The Hartree–Fock weight in LiNC, from energy moments

LiNC is linear, in the order Li–N–C along z. It has Li–N = 1.75 Å and N–C = 1.18 Å. Ĥ is the Coulomb Hamiltonian of 10 electrons (6 more are frozen) in 9 orbitals: 4σ² 5σ² 1π⁴ 6σ² of Hartree–Fock (RHF) in cc-pVDZ, and the span of their 4 most occupied MP2 natural virtuals. Its rounded integrals define a finite-basis problem, not the continuum one. Energies are in mEh, with totals counted from E(RHF) = −99.792 Eh. The Fock levels are 4σ −1140 (58% on N), 5σ −598 (76% on N), 1π −407 (65% on N), 6σ −394 (84% on C), 2π 425 (65% on C), 7σ 716 and 8σ 1209 (56% on C). Percentages are uncertified weights of orbitals on atoms and, below, of vectors in excitations i → a of the RHF determinant (only the largest are listed).

ψ is the lowest of 1436 ¹A₁ states (in C₂v), with energy E₀. Bound w = |⟨Φ|ψ⟩|², for the RHF determinant Φ, from its Lanczos coefficients a_k (diagonal) and b_k, which encode its energy moments, and a sharp floor under the second level. Bounds are rounded outwards. Widths are taken from the printed bounds; other table entries, intermediate steps and diagnostics use unrounded values.

As exceptions, (V/D)², the share of the variance and the share of the slack come from the printed numbers.

The second ¹A₁ level (95% 1π → 2π), rounded down, is β = 311. A verified Cholesky factorization of Ĥ − β plus a rank-one term proves that only ψ lies below it (this step needs the whole matrix, and is not timed below). So w is Φ's whole weight below 311. These are the heaviest excitations in ψ, each with the norm V and mean energy D of its part of ĤΦ, and the first-order weight (V/D)² (all uncertified):
excitation | coupling V | energy D | (V/D)² | weight in ψ
1π² → 2π² | 295 | 1401 | 0.044 | 0.033
5σ 1π → 2π 7σ | 157 | 1801 | 0.0076 | 0.0041
4σ 1π → 2π 8σ | 202 | 2653 | 0.0058 | 0.0040
1π 6σ → 2π 8σ | 181 | 2005 | 0.0081 | 0.0040
5σ 1π → 2π 8σ | 157 | 2227 | 0.0050 | 0.0025

Their V² make up 71% of the variance, b₁² = 544.06². With a₁ = 0, Cantelli's inequality gives w ≥ 311²/(311² + 544.06²) ≈ 0.246. Next, a₂ = 2588.75, so the Ritz values are 1294.375 ∓ √(1294.375² + 544.06²) = −109.69 and 2698.44. As E₀ is below the first, averaging (Ĥ − 2698.44)² in Φ gives w ≤ (544.06² + 2698.44²)/2808.13² ≈ 0.961 (Gauss). For the other side, the pivots of the Lanczos matrix minus β start from d₁ = −311, with d₂ = 2588.75 − 311 + 544.06²/311 = 3229.5. Closing the chain with a* = β + b₂²/d₂ = 311 + 1153.22²/3229.5 = 722.8 makes β an eigenvalue, with the levels −214, 311 and 3214.6 (Gauss–Radau) and the lowest eigenvector (1, −0.3934, 0.4842). No spectrum with these moments has less weight below β (Chebyshev–Markov–Stieltjes), so w ≥ 1/(1 + 0.3934² + 0.4842²) ≈ 0.719.

Repeating this for 10 steps (8 ms to find a_k and b_k), the lowest levels also enclose E₀ (Lehmann, Ritz). The last column uses the uncertified w = 0.93435:
k | a_k | b_k | d_k | a* | E₀ ≥ | E₀ ≤ | w ≥ | w ≤ | width/(1 − w)
1 | 0 | 544 | −311 | −641 | −951.8 | 0 | 0.246 | 1 | 11
2 | 2589 | 1153 | 3230 | 723 | −214.1 | −109.6 | 0.719 | 0.961 | 3.7
3 | 3857 | 1839 | 3134 | 1390 | −148.0 | −124.4 | 0.871 | 0.947 | 1.2
4 | 4356 | 2223 | 2966 | 1978 | −136.1 | −128.3 | 0.910 | 0.940 | 0.46
5 | 5275 | 2248 | 3297 | 1844 | −132.2 | −129.7 | 0.925 | 0.937 | 0.18
6 | 5163 | 2290 | 3319 | 1891 | −130.98 | −130.20 | 0.9312 | 0.9354 | 0.064
7 | 4868 | 2071 | 2977 | 1751 | −130.60 | −130.35 | 0.9333 | 0.9348 | 0.023
8 | 4196 | 1992 | 2445 | 1934 | −130.495 | −130.408 | 0.93396 | 0.93455 | 0.0090
9 | 4060 | 1776 | 2125 | 1794 | −130.463 | −130.432 | 0.93418 | 0.93442 | 0.0037
10 | 4371 | 1875 | 2577 | 1675 | −130.4495 | −130.4396 | 0.934286 | 0.934370 | 0.0013

At k = 3, 83% of the slack is in the lower bound, whose spectrum puts 0.088 at 311. The true second level has no weight, and the heaviest excited levels have 0.0030 at 653 (84% 1π² → 2π²), 0.011 at 1094 (62% 1π² → 2π²) and 0.0026 at 1717 (21% 1π 6σ → 2π 8σ), uncertified. Lowering β to 90 or −42 would leave w ≥ 0.723 or 0.311. Knowing E₀ = −130.44 would give Eckart's w ≥ 311/441.44 ≈ 0.704, and Gordon's w ≤ 1/(1 + (130.44/544.06)²) ≈ 0.946, and then [0.902, 0.938] at k = 2, [0.9259, 0.9355] at k = 3 and [0.9315, 0.9348] at k = 4.

Varying Li–N, with new orbitals each time:
Li–N | b₁ | a₂ | b₂ | β | w ≥ (Cantelli) | w at k = 2 | w later | heaviest excitation
1.50 Å | 540 | 2603 | 1147 | 316 | 0.255 | [0.728, 0.962] | [0.9334, 0.9376] at k = 6 | 3.2% 1π² → 2π²
1.75 Å | 544 | 2589 | 1153 | 311 | 0.246 | [0.719, 0.961] | [0.9312, 0.9354] at k = 6 | 3.3% 1π² → 2π²
2.00 Å | 547 | 2566 | 1158 | 307 | 0.239 | [0.711, 0.960] | [0.9289, 0.9330] at k = 6 | 3.4% 1π² → 2π²
2.40 Å | 550 | 2534 | 1162 | 302 | 0.231 | [0.700, 0.959] | [0.9257, 0.9300] at k = 6 | 3.5% 1π² → 2π²
2.80 Å | 551 | 2517 | 1163 | 298 | 0.226 | [0.695, 0.959] | [0.9241, 0.9285] at k = 6 | 3.6% 1π² → 2π²